Combining N-representability conditions on a budget: 6 electrons in 5 orbitals of carbamic acid with its H5–N–C–O3 dihedral at 60°

Carbamic acid (CH₃NO₂, SMILES NC(=O)O, with its heavy atoms numbered from the left), turned about its N–C bond so that the dihedral H5–N–C–O3 is 60° (from 180°). Bond lengths in Å: N–C 1.35; C–O3 1.20. We keep 6 electrons in 5 localized RHF/cc-pVDZ orbitals, and freeze the other 26. Filled in the mean field: 1 = σ(N–C), 2 = π(C–O3), 3 = p(N). Empty: 4 = π*(C–O3), 5 = σ*(N–C).

H = Σ h_pq E_pq + ½ Σ (pq|rs)(E_pq E_rs − δ_qr E_ps), where E_pq = a_p†a_q + b_p†b_q, and a and b annihilate up and down electrons. Our bounds are for this finite model, defined by these rounded integrals, with h_pq = h_qp, (pq|rs) = (qp|rs) = (rs|pq) and all others zero. Repulsion integrals under 3 were replaced by their mean field. All energies are in millihartree.
h11 = −3570, h22 = −2336, h33 = −2680, h44 = −2131, h55 = −2281, h12 = 6, h13 = 23, h15 = −126, h23 = 49, h24 = −156, h25 = −6, h34 = −34, h35 = −7
(11|11) = 812, (11|22) = 345, (11|33) = 569, (11|44) = 464, (11|55) = 716, (22|22) = 618, (22|33) = 258, (22|44) = 500, (22|55) = 374, (33|33) = 632, (33|44) = 329, (33|55) = 532, (44|44) = 545, (44|55) = 489, (55|55) = 695
(12|12) = 7, (13|13) = 56, (14|14) = 24, (15|15) = 164, (23|23) = 3, (24|24) = 132, (25|25) = 9, (34|34) = 19, (35|35) = 27, (45|45) = 34
(11|15) = 36, (11|23) = −14, (11|24) = 89, (11|25) = 3, (11|34) = 13, (22|13) = −12, (22|15) = −62, (22|23) = 9, (22|24) = −102, (22|34) = −35, (22|35) = 4, (33|15) = 117, (33|24) = 46, (33|34) = 56, (44|15) = −86, (44|23) = −8, (44|24) = 27, (44|34) = −34, (55|15) = 11, (55|23) = −12, (55|24) = 85, (55|34) = 9
(12|13) = −6, (12|14) = 12, (12|25) = −7, (12|45) = −14, (13|14) = −5, (13|24) = 4, (13|25) = 6, (13|35) = 28, (13|45) = 17, (14|25) = −12, (14|35) = 8, (14|45) = −25, (15|23) = 8, (15|24) = −27, (15|34) = 40, (23|24) = −17, (25|45) = 15

What is the best lower bound on the energy E of the lowest singlet that we can find, if the conditions that we add to P, Q and G may cost 1000 in all? The variational 2-RDM (two-electron reduced density matrix) lower bound, or bootstrap, is a semidefinite program. Its unknowns are the one- and two-body moments (expectation values), and it minimizes ⟨H⟩ under conditions that the true state meets. The moments that it finds, the minimizer, need not be those of any state. They can be taken real, and averaged over spin rotations. We start with the sum rules ⟨N⟩ = 6, ⟨E_pq N⟩ = 6⟨E_pq⟩ and ⟨S²⟩ = 0, and with ⟨O†O⟩ ≥ 0 for every O that removes two electrons (the P condition), adds two (Q) or moves one (G).

For orbital 1, say, α1 = a1†a1, β1 = b1†b1, α1′ = 1 − α1, n1 = E11, m1 = 2 − n1, S1 is its spin, and z1 and d1 project on zero and double occupation. A configuration lists the number of electrons in each orbital. The upper bound comes from a trial state, here the lowest singlet eigenvector, at −10586.866. Its main configurations, with their weights rounded down, are 22200 97.4%, 20220 1.6%, 02202 0.40%, 21210 0.16%, 12111 0.14%, 11211 0.06%. Numbers are computed in floating point unless they are called proved. Proved bounds are rounded outwards. Unproved energies and gains can be off by 1 in their last digit, as we round them so that they add up. Working uses the printed numbers, an expectation value given without working uses the unrounded moments, and a 0 may be a small number rounded.

P, Q and G give −10588.009, which leaves a gap of 1.143. We show a few of the moments, rounded, in units of 10⁻⁵. We mostly pick ones that differ a lot from the trial state's, or that a test below depends on.
moment | meaning | trial state | minimizer
z2 | π(C–O3) empty | 1709 | 1753
m1m2 | holes in σ(N–C) times holes in π(C–O3) | 99 | 499
m1n5 | holes in σ(N–C) times electrons in σ*(N–C) | 1864 | 2072
m2n4 | holes in π(C–O3) times electrons in π*(C–O3) | 7073 | 7331
n4n5 | electrons in π*(C–O3) times electrons in σ*(N–C) | 254 | 714
E51² | a pair from σ(N–C) to σ*(N–C) | −12777 | −13270
E21E54 | electrons from σ(N–C) to π(C–O3) and from π*(C–O3) to σ*(N–C) | 909 | 1405
Against the trial state, the minimizer changes the terms of H that move no electrons by +1.34. Among the others, it saves most on moving a pair from σ(N–C) to σ*(N–C) (−0.81), then two electrons from σ(N–C) and π(C–O3) to π*(C–O3) and σ*(N–C) (−0.65), then a pair from σ(N–C) to π*(C–O3) (−0.52).
With K = n4 + n5 electrons excited, ⟨K(K − 1)⟩/⟨K⟩ would be 1 for double excitations alone. It is 0.98 in the trial state and 1.17 in the minimizer, whose excitations come in larger bunches.

Erdahl's T1 condition is ⟨O†O + OO†⟩ ≥ 0 for any sum O of products of three annihilators. The three-body terms cancel. T2 is like T1, but for products of a creator followed by two annihilators. The negative eigenvalues of the whole T1 matrix, over spin orbitals, add up to −1263 in those units, with most weight on products of the orbitals 124 (15%), 125 (12%), 155 (12%) and 145 (12%). Those of T2 add up to −8536, led by 2†15 (7%), 1†24 (7%), 5†24 (6%) and 1†15 (5%).

To find the numbered tests, we scan thousands of simple inequalities at the minimizer, and pick a few that it breaks, favouring short ones with a large estimated gain.

(1) This tests the amplitude for moving two electrons from σ(N–C) and π*(C–O3) to π(C–O3) and σ*(N–C) with the T2 operators u = a2†a1a5, v = b1†b2a5 and w = b4†a5b5, writing (u,v) for ⟨u†v + vu†⟩.
(u,u) = ⟨α1α2′α5 + α1′α2α5′⟩ = ⟨½ m1 − ¼ m1m2 − ¼ m1n5 + ¼ m2n5 − ⅓ S1·S2 + ⅓ S1·S5 − ⅓ S2·S5⟩ = ½(1105) − ¼(499) − ¼(2072) + ¼(490) − ⅓(−14) + ⅓(−98) − ⅓(1) ≈ 3.9
(v,v) = ⟨β1′β2α5 + β1β2′α5′⟩ = ⟨½ m2 − ¼ m1m2 + ¼ m1n5 − ¼ m2n5 − ⅓ S1·S2 + ⅓ S1·S5 − ⅓ S2·S5⟩ = ½(3759) − ¼(499) + ¼(2072) − ¼(490) − ⅓(−14) + ⅓(−98) − ⅓(1) ≈ 2122
(w,w) = ⟨β4′α5β5 + β4α5′β5′⟩ = ⟨½ n4 + d5 − ½ n4n5⟩ = ½(3981) + 489 − ½(714) = 2122.5
(u,v) = ⟨a2†b2†b1a1⟩ = ⟨½ E21²⟩ = ½(518) = 259
(u,w) = ⟨−a2†b5†b4a1⟩ = ⟨−⅓ E21E54 − ⅙ E51E24⟩ = −⅓(1405) − ⅙(−711) ≈ −350
(v,w) = ⟨−b1†b5†b4b2⟩ = ⟨−⅙ E12E54 + ⅙ E52E14⟩ = −⅙(42) + ⅙(36) = −1
For O = 8u − v + w, (O,O) = 64(3.9) + 2122 + 2122.5 − 16(259) + 16(−350) − 2(−1) ≈ −5248, which is impossible. The trial state gives 1271.

(2) X = n4 − m2, the electrons in π(C–O3) and π*(C–O3) less 2, takes integer values, so X² ≥ X.
⟨X⟩ = ⟨n4 − m2⟩ = 3981 − 3759 = 222
⟨X²⟩ = ⟨m2 + n4 + 2 z2 + 2 d4 − 2 m2n4⟩ = 3759 + 3981 + 2(1753) + 2(1806) − 2(7331) = 196
⟨½X(X − 1)⟩ = ½(196) − ½(222) = −13, which is impossible. The trial state gives 31.

(3) This tests the amplitude for moving two electrons from σ(N–C) and π*(C–O3) to π(C–O3) and σ*(N–C) with the T2 operators u = b1†a1a5, v = b1†a2a4 and w = b2†a1a4.
(u,u) = ⟨α1β1′α5 + α1′β1α5′⟩ = ⟨½ m1 − z1 + ⅔ S1·S5⟩ = ½(1105) − 486 + ⅔(−98) ≈ 1.2
(v,v) = ⟨β1′α2α4 + β1α2′α4′⟩ = ⟨½ m2 − ¼ m1m2 + ¼ m1n4 − ¼ m2n4 + ⅓ S1·S2 + ⅓ S1·S4 + ⅓ S2·S4⟩ = ½(3759) − ¼(499) + ¼(668) − ¼(7331) + ⅓(−14) + ⅓(41) + ⅓(−138) = 52
(w,w) = ⟨α1β2′α4 + α1′β2α4′⟩ = ⟨½ m1 − ¼ m1m2 − ¼ m1n4 + ¼ m2n4 + ⅓ S1·S2 + ⅓ S1·S4 + ⅓ S2·S4⟩ = ½(1105) − ¼(499) − ¼(668) + ¼(7331) + ⅓(−14) + ⅓(41) + ⅓(−138) = 2056.5
(u,v) = ⟨a1†a5†a4a2⟩ = ⟨⅙ E12E54 − ⅙ E52E14⟩ = ⅙(42) − ⅙(36) = 1
(u,w) = ⟨−a5†b2†b1a4⟩ = ⟨−⅓ E21E54 − ⅙ E51E24⟩ = −⅓(1405) − ⅙(−711) ≈ −350
(v,w) = ⟨−a2†b2†b1a1⟩ = ⟨−½ E21²⟩ = −½(518) = −259
For O = 5u + 2v + w, (O,O) = 25(1.2) + 4(52) + 2056.5 + 20(1) + 10(−350) + 4(−259) = −2221.5, which is impossible. The trial state gives 768. Mixing in 2221.5/2989.5 ≈ 74% of the trial state would repair it, so alone it can close at most that much of the gap.

(4) This tests the amplitude for moving a pair from π(C–O3) to π*(C–O3) with the T1 operators u = a1a5b5, v = a1a4b4 and w = a1a2b2.
(u,u) = ⟨α1α5β5 + α1′α5′β5′⟩ = ⟨½ m1 + d5 − ½ m1n5⟩ = ½(1105) + 489 − ½(2072) = 5.5
(v,v) = ⟨α1α4β4 + α1′α4′β4′⟩ = ⟨½ m1 + d4 − ½ m1n4⟩ = ½(1105) + 1806 − ½(668) = 2024.5
(w,w) = ⟨α1α2β2 + α1′α2′β2′⟩ = ⟨1 − ½ m1 − m2 + z2 + ½ m1m2⟩ = 100000 − ½(1105) − 3759 + 1753 + ½(499) = 97691
(u,v) = ⟨a5†b5†b4a4⟩ = ⟨½ E54²⟩ = ½(266) = 133
(u,w) = ⟨a5†b5†b2a2⟩ = ⟨½ E52²⟩ = ½(384) = 192
(v,w) = ⟨a4†b4†b2a2⟩ = ⟨½ E42²⟩ = ½(−26179) = −13089.5
For O = 16u − 7v − w, (O,O) = 256(5.5) + 49(2024.5) + 97691 − 224(133) − 32(192) + 14(−13089.5) = −20889.5, which is impossible. The trial state gives 11312.

T2′ extends T2 by letting each of its two squares add its own single annihilators, on any of the same orbitals, to O. Braces limit O to some orbitals. Three sets in braces give the orbitals for each of O's three factors. Doublet or quartet limits O to that spin. We can ask that a few orbitals have a positive reduced density matrix, with only the electron numbers and spins that the other orbitals can complete. Its higher moments are new unknowns, shared with any other condition on those orbitals.
A condition's cost is its number of Lagrange multipliers: one for an equation or inequality, and r(r + 1)/2 for each spin block with r rows, which makes 1000 for P, Q and G. Its least eigenvalue is that of its matrix at the current minimizer, in the moments' units, with a row for each distinct product of operators. Its gain is the rise in the bound when we add it and solve again. A density matrix has a row for each allowed state. Higher moments are chosen to make the least eigenvalue as large as possible, even where kept conditions share them.
These are the candidates, each tried on its own. Some come from the tests. The others are of types drawn at random, with any orbitals picked from many choices for a large estimated gain, at this minimizer or at the one with another candidate added.
condition | cost | least eigenvalue | gain
(a) (3) alone | 1 | – | 0.380
(b) density matrix of {1,4,5} | 91 | −9.2 | 0.451
(c) T2 on {1,2,4}†{5}{1,2,5} | 141 | −116 | 0.458
(d) T2 on {1,5}†{2,3,4}{2,3,4} | 192 | −116 | 0.445
(e) T1 on {1,3,4,5} | 220 | −45 | 0.241
(f) density matrices of {1,2,5}, {1,3,5} and {1,4,5} | 273 | −11 | 0.636
(g) quartet T2 on {1,2,4,5} | 300 | −117 | 0.793
(h) T2′ on {1,5}†{1,5}{2,4} | 336 | −142 | 0.436

Do the gains add? We try some pairs.
conditions | cost | sum of their gains | gain together
(a) and (b) | 92 | 0.831 | 0.532
(a) and (d) | 193 | 0.825 | 0.568
(a) and (e) | 221 | 0.621 | 0.555
(a) and (f) | 274 | 1.016 | 0.688
(a) and (h) | 337 | 0.816 | 0.452
(b) and (c) | 232 | 0.909 | 0.533
(b) and (d) | 283 | 0.896 | 0.736
(c) and (e) | 361 | 0.699 | 0.542
(c) and (f) | 414 | 1.094 | 0.700
(c) and (h) | 477 | 0.894 | 0.570
(e) and (f) | 493 | 0.877 | 0.647
(f) and (h) | 609 | 1.072 | 0.849
Of these pairs, (c) and (f) overlap most, by 0.394. No pair gains much more than its parts.

These are all the combinations that fit the budget and leave no room for another candidate.
conditions | cost | sum of their gains | gain together
(a), (b), (c), (d), (e) and (f) | 918 | 2.611 | 0.842
(a), (b), (c), (d), (e) and (g) | 945 | 2.768 | 0.896
(a), (b), (c), (d), (e) and (h) | 981 | 2.411 | 0.873
(a), (b), (c), (d), (f) and (g) | 998 | 3.163 | 0.923
(a), (b), (c), (f) and (h) | 842 | 2.361 | 0.849
(a), (b), (c), (g) and (h) | 869 | 2.518 | 0.813
(a), (b), (d), (f) and (h) | 893 | 2.348 | 0.895
(a), (b), (d), (g) and (h) | 920 | 2.505 | 0.845
(a), (b), (e), (f) and (g) | 885 | 2.501 | 0.906
(a), (b), (e), (f) and (h) | 921 | 2.144 | 0.849
(a), (b), (e), (g) and (h) | 948 | 2.301 | 0.878
(a), (c), (d), (f) and (h) | 943 | 2.355 | 0.895
(a), (c), (d), (g) and (h) | 970 | 2.512 | 0.834
(a), (c), (e), (f) and (g) | 935 | 2.508 | 0.906
(a), (c), (e), (f) and (h) | 971 | 2.151 | 0.849
(a), (c), (e), (g) and (h) | 998 | 2.308 | 0.878
(a), (d), (e), (f) and (g) | 986 | 2.495 | 0.924
(a), (f), (g) and (h) | 910 | 2.245 | 0.918
(b), (f), (g) and (h) | 1000 | 2.316 | 0.918
We keep (a), (d), (e), (f) and (g). Adding up the separate gains would have chosen (a), (b), (c), (d), (f) and (g), and lost 0.001.

The gap is now 0.219. What is still wrong with the minimizer?
moment | meaning | trial state | minimizer
m1n5 | holes in σ(N–C) times electrons in σ*(N–C) | 1864 | 1889
m2m3 | holes in π(C–O3) times holes in p(N) | 7 | 44
m3n4 | holes in p(N) times electrons in π*(C–O3) | 262 | 327
n4n5 | electrons in π*(C–O3) times electrons in σ*(N–C) | 254 | 299
E51² | a pair from σ(N–C) to σ*(N–C) | −12777 | −12849
Against the trial state, the minimizer changes the terms of H that move no electrons by +0.466. Among the others, it saves most on moving a pair from σ(N–C) to σ*(N–C) (−0.118), then two electrons from σ(N–C) and π(C–O3) to π*(C–O3) and σ*(N–C) (−0.087), then a pair from p(N) to π*(C–O3) (−0.085).

The negative eigenvalues of T1 add up to −204, led by 245 (15%), 244 (12%), 345 (10%) and 344 (10%). Those of T2 add up to −1398, led by 4†15 (6%), 1†24 (5%), 3†24 (5%) and 5†24 (4%).

(5) This tests the amplitude for moving two electrons from p(N) and π*(C–O3) to σ(N–C) and σ*(N–C) with the T2 operators u = b4†a1a5, v = b1†a1a3 and w = b1†a1a2.
(u,u) = ⟨α1β4′α5 + α1′β4α5′⟩ = ⟨½ n5 + ¼ m1n4 − ¼ m1n5 − ¼ n4n5 + ⅓ S1·S4 + ⅓ S1·S5 + ⅓ S4·S5⟩ = ½(1099) + ¼(313) − ¼(1889) − ¼(299) + ⅓(37) + ⅓(−123) + ⅓(−72) ≈ 28.1
(v,v) = ⟨α1β1′α3 + α1′β1α3′⟩ = ⟨½ m1 − z1 + ⅔ S1·S3⟩ = ½(1077) − 429 + ⅔(−37) ≈ 85
(w,w) = ⟨α1β1′α2 + α1′β1α2′⟩ = ⟨½ m1 − z1 + ⅔ S1·S2⟩ = ½(1077) − 429 + ⅔(−41) ≈ 82
(u,v) = ⟨−a5†b1†b4a3⟩ = ⟨−⅙ E13E54 − ⅓ E53E14⟩ = −⅙(−141) − ⅓(−56) ≈ 42
(u,w) = ⟨−a5†b1†b4a2⟩ = ⟨−⅙ E12E54 − ⅓ E52E14⟩ = −⅙(89) − ⅓(−2) ≈ −14.2
(v,w) = ⟨−a3†a2α1′ + a3†a2β1′⟩ = ⟨⅙ E32m1 − ⅓ E31E12⟩ = ⅙(80) − ⅓(−57) ≈ 32
For O = 5u − 3v + 2w, (O,O) = 25(28.1) + 9(85) + 4(82) − 30(42) + 20(−14.2) − 12(32) = −132.5, which is impossible. The trial state gives 211.

Leaving out each addition in turn would lose 0.000, 0.018, 0.001, 0.029 and 0.082. So (3) could now be dropped. For comparison, P, Q and G would leave 0.082 with all of T1 at a cost of 875, or 0.002 with all of T2′ at a cost of 10455. So all of T1 would have fitted the budget, and done better.

For the conditions that we kept, the Lagrange multipliers write H as a constant plus terms with nonnegative expectation values (a sum-of-squares certificate, too long to print). Rounding them and the trial state, checking in exact arithmetic and rounding the result outwards proves −10587.086 ≤ E ≤ −10586.866.
Evaluating the certificate in the trial state shows where the remaining gap is, rounded so as to add up: 0.006 in P, 0.042 in Q, 0.093 in G, 0.032 in T2 on {1,5}†{2,3,4}{2,3,4}, 0.003 in T1 on {1,3,4,5}, 0.014 in the density matrices of {1,2,5}, {1,3,5} and {1,4,5} and 0.029 in quartet T2 on {1,2,4,5}. The other condition has under 0.001.